Glauber dynamics of the Ising ferromagnet on the square lattice

Every site of the square lattice (each site has 4 neighbours) has a spin + or −. A configuration's weight has a factor 5/3 per bond with equal spins. At rate 1 each site is redrawn given the rest. Bound the generator's least nonzero decay rate Δ, for all large periodic systems whose sides are multiples of 6 cells.

All bounds and ranges are rounded outwards (lower limits down, upper ones up). The percentage width comes from the printed bounds.

Dobrushin's bound. A one-site difference between two coupled copies heals at rate 1. It spreads to a neighbour no faster than its influence, the total variation by which it changes that neighbour's law. So Δ ≥ 1 − Σ influence. Throughout, outside neighbours are treated as independent, even if shared or adjacent, which only adds cases. A site's law, as one neighbour (the partner) changes, with one row for each value of its odds:
other neighbours | odds +:− without the partner | P(+) if the partner is +, − | influence
+++ | 125:27 | 625/706, 25/34 | 900/6001
++− | 5:3 | 25/34, 1/2 | 4/17
+−− | 3:5 | 1/2, 9/34 | 4/17
−−− | 27:125 | 9/34, 81/706 | 900/6001
Here 1 − (4·4/17) gives Δ ≥ 1/17.

Pairs. Minus the generator is a sum H of projectors hₓ = 1 − (conditional average over site x), which commute unless adjacent, so H² ≥ H + Σ{h,h′} over bonds. Also {h,h′} ≥ −c(h + h′), with c the two sites' maximal correlation given the rest. The largest distinct values:
their odds without each other | joint weights | c²
5:3, 5:3 | [[25,9], [9,9]] | 144²/(34·18·34·18) = 16/289
So the largest c equals the largest influence, and this gains nothing on Dobrushin.

The coefficient of h may depend on the other sites, which h leaves alone. An exact check shows {h,h′} + ah + a′h′ ≥ 0 with these a, listed by the site's odds without its partner, for partner +, −:
125:27 → 0.226, 0.139; 5:3 → 0.255, 0.226; 27:125 → 0.139, 0.226; 3:5 → 0.226, 0.255
Over its bonds, a site's a add up to 4·0.226 = 0.904 amid ++++; 0.139 + 3·0.255 = 0.904 amid +++−; 2·0.226 + 2·0.226 = 0.904 amid ++−−; 0.139 + 3·0.255 = 0.904 amid +−−−; 4·0.226 = 0.904 amid −−−−. The largest possible sum is 0.904, so Δ ≥ 0.096.

Clusters. A semidefinite program shares the products in H² among the bonds and the connected sets of k sites, so that each set's Σb{h,h′} + Σah is ≥ 0 for every boundary. Then Δ ≥ 1 − Σa, summed over the sets that contain a site.
k | shapes | boundary cases | Δ ≥ (each a constant) | Δ ≥ (each a depends on the neighbours) | unknowns in the latter | seconds
2 | 1 | 10 | 0.0588 | 0.0989 | 8 | 0.02
3 | 1 | 40 | 0.0588 | 0.120 | 27 | 0.06
4 | 3 | 149 | 0.0882 | 0.131 | 61 | 1
5 | 4 | 663 | 0.105 | 0.139 | 153 | 31
Without the positive products of non-neighbours, k = 5 gives 0.127.

Upper bound. Δ ≤ ⟨H²⟩/⟨H⟩ for any test function. Take Σεₓuₓ, with u = 1, −1 on +, − and ε of one sign. With dₓ = hₓuₓ, the ratio is 1 + 2Σ_bonds Re(ε*ε′)⟨dd′⟩/Σ_sites |ε|²⟨d²⟩. Each average lies between its extremes over all boundary conditions of a surrounding patch:
patch | ⟨d²⟩ | ⟨dd′⟩ | Δ ≤
8 sites (0.01 s) | 0.647 to 0.819 | −0.179 to −0.12 | 0.414
10 sites (0.01 s) | 0.672 to 0.795 | −0.173 to −0.127 | 0.362
14 sites (0.02 s) | 0.699 to 0.785 | −0.167 to −0.137 | 0.302
20 sites (0.4 s) | 0.727 to 0.772 | −0.163 to −0.145 | 0.249
Per cell, the last is 1 + (−4·0.145)/(0.772). So 0.139 ≤ Δ ≤ 0.249, a width of 44% of the upper bound.